Testing twelve moments of four fermion modes

The c are fermion operators, and n = c†c. Does any state have these means?
  (a) ⟨n₂⟩ = 0.5, ⟨n₃⟩ = 0.95, ⟨n₁n₂⟩ = 0.05, ⟨n₁n₃⟩ = 0.05, ⟨n₁n₄⟩ = 0.3, ⟨n₂n₃⟩ = 0.25, ⟨n₂n₄⟩ = 0.2, ⟨n₁c†₃c₄⟩ = 0, ⟨n₂c†₃c₄⟩ = 0, ⟨n₃c†₁c₂⟩ = −0.35, ⟨n₄c†₁c₂⟩ = −0.1, ⟨c†₁c†₃c₄c₂⟩ = 0.3
  (b) ⟨n₂⟩ = 0.84, ⟨n₃⟩ = 0.32, ⟨n₁n₂⟩ = 0.64, ⟨n₁n₃⟩ = 0.16, ⟨n₁n₄⟩ = 0, ⟨n₂n₃⟩ = 0.16, ⟨n₂n₄⟩ = 0.04, ⟨n₁c†₃c₄⟩ = 0, ⟨n₂c†₃c₄⟩ = 0.08, ⟨n₃c†₁c₂⟩ = −0.16, ⟨n₄c†₁c₂⟩ = 0, ⟨c†₁c†₃c₄c₂⟩ = −0.08
  (c) ⟨n₂⟩ = 0.8, ⟨n₃⟩ = 0.7, ⟨n₁n₂⟩ = 0.5, ⟨n₁n₃⟩ = 0.3, ⟨n₁n₄⟩ = 0.8, ⟨n₂n₃⟩ = 0.3, ⟨n₂n₄⟩ = 0.4, ⟨n₁c†₃c₄⟩ = −0.3, ⟨n₂c†₃c₄⟩ = 0, ⟨n₃c†₁c₂⟩ = −0.5, ⟨n₄c†₁c₂⟩ = −0.4, ⟨c†₁c†₃c₄c₂⟩ = −0.2
  (d) ⟨n₂⟩ = 0.9, ⟨n₃⟩ = 0.3, ⟨n₁n₂⟩ = 0.05, ⟨n₁n₃⟩ = 0, ⟨n₁n₄⟩ = 0.05, ⟨n₂n₃⟩ = 0.05, ⟨n₂n₄⟩ = 0.8, ⟨n₁c†₃c₄⟩ = 0, ⟨n₂c†₃c₄⟩ = 0.2, ⟨n₃c†₁c₂⟩ = 0, ⟨n₄c†₁c₂⟩ = −0.2, ⟨c†₁c†₃c₄c₂⟩ = −0.2

(a) For A = x₁·c†₂c₃c₁ + x₂·c†₂c₄c₁ + x₃·n₂c₄ + x₄·n₃c₄ with real x, every state has ⟨A†A + AA†⟩ = xᵀMx ≥ 0 (the T2 condition). Here Mᵢⱼ is the real part of ⟨Oᵢ†Oⱼ + OⱼOᵢ†⟩, for the operators O in A. The given means are real, so the adjoint of each operator has the same mean:
  M₁₁ = ⟨n₂⟩ − ⟨n₁n₂⟩ + ⟨n₁n₃⟩ − ⟨n₂n₃⟩; M₁₂ = ⟨n₁c†₃c₄⟩ − ⟨n₂c†₃c₄⟩; M₁₃ = −⟨c†₁c†₃c₄c₂⟩; M₁₄ = ⟨c†₁c†₃c₄c₂⟩
  M₂₂ = ⟨n₂⟩ − ⟨n₁n₂⟩ + ⟨n₁n₄⟩ − ⟨n₂n₄⟩; M₂₃ = −⟨n₄c†₁c₂⟩; M₂₄ = −⟨n₃c†₁c₂⟩
  M₃₃ = ⟨n₂⟩; M₃₄ = ⟨n₂n₃⟩
  M₄₄ = ⟨n₃⟩
With the given numbers, M = [[0.25, 0, −0.3, 0.3], [0, 0.55, 0.1, 0.35], [−0.3, 0.1, 0.5, 0.25], [0.3, 0.35, 0.25, 0.95]]. No principal 2 × 2 minor is negative. Completing squares,
  20xᵀMx = (1/5)(5x₁ − 6x₃ + 6x₄)² + (1/11)(11x₂ + 2x₃ + 7x₄)² + (1/7370)(134x₃ + 601x₄)² − (5583/134)x₄².

The squared forms are independent, so a negative coefficient makes xᵀMx negative for some x, and no state has these means. For example, A = n₂c₄ − n₃c₄ + 2c†₂c₃c₁ demands 5⟨n₂⟩ + ⟨n₃⟩ − 4⟨n₁n₂⟩ + 4⟨n₁n₃⟩ − 6⟨n₂n₃⟩ − 8⟨c†₁c†₃c₄c₂⟩ ≥ 0, but 5·0.5 + 0.95 − 4·0.05 + 4·0.05 − 6·0.25 − 8·0.3 = −0.45.

(b) With the given numbers, M = [[0.2, −0.08, 0.08, −0.08], [−0.08, 0.16, 0, 0.16], [0.08, 0, 0.84, 0.16], [−0.08, 0.16, 0.16, 0.32]]. Completing squares,
  25xᵀMx = (−x₁ + 2x₂ + 2x₄)² + 4(x₃ + x₄)² + (2x₁ + x₃)² + 16x₃².

No square has a negative coefficient, which proves nothing by itself. But the means are those of 4|1100⟩ + 2|1010⟩ − 2|0110⟩ − |0101⟩ (created in the order of the modes), of squared norm 25.

(c) With the given numbers, M = [[0.3, −0.3, 0.2, −0.2], [−0.3, 0.7, 0.4, 0.5], [0.2, 0.4, 0.8, 0.3], [−0.2, 0.5, 0.3, 0.7]]. Completing squares,
  10xᵀMx = (1/3)(3x₁ − 3x₂ + 2x₃ − 2x₄)² + (1/4)(4x₂ + 6x₃ + 3x₄)² + (1/492)(−2x₃ + 41x₄)² − (96/41)x₃².

No state has these means: A = −n₂c₄ + 2c†₂c₃c₁ + c†₂c₄c₁ demands 6⟨n₂⟩ − 5⟨n₁n₂⟩ + 4⟨n₁n₃⟩ + ⟨n₁n₄⟩ − 4⟨n₂n₃⟩ − ⟨n₂n₄⟩ + 4⟨n₁c†₃c₄⟩ − 4⟨n₂c†₃c₄⟩ + 2⟨n₄c†₁c₂⟩ + 4⟨c†₁c†₃c₄c₂⟩ ≥ 0, but 6·0.8 − 5·0.5 + 4·0.3 + 0.8 − 4·0.3 − 0.4 + 4·(−0.3) + 2·(−0.4) + 4·(−0.2) = −0.1.

(d) With the given numbers, M = [[0.8, −0.2, 0.2, −0.2], [−0.2, 0.1, 0.2, 0], [0.2, 0.2, 0.9, 0.05], [−0.2, 0, 0.05, 0.3]]. Completing squares,
  20xᵀMx = 2(−2x₁ + x₂ + 2x₃)² + 2(2x₁ + 3x₃ − x₄)² + (1/4)(7x₃ + 4x₄)² − (81/4)x₃².

No state has these means: A = −n₂c₄ + n₃c₄ + c†₂c₃c₁ + 2c†₂c₄c₁ demands 6⟨n₂⟩ + ⟨n₃⟩ − 5⟨n₁n₂⟩ + ⟨n₁n₃⟩ + 4⟨n₁n₄⟩ − 3⟨n₂n₃⟩ − 4⟨n₂n₄⟩ + 4⟨n₁c†₃c₄⟩ − 4⟨n₂c†₃c₄⟩ − 4⟨n₃c†₁c₂⟩ + 4⟨n₄c†₁c₂⟩ + 4⟨c†₁c†₃c₄c₂⟩ ≥ 0, but 6·0.9 + 0.3 − 5·0.05 + 4·0.05 − 3·0.05 − 4·0.8 − 4·0.2 + 4·(−0.2) + 4·(−0.2) = −0.1.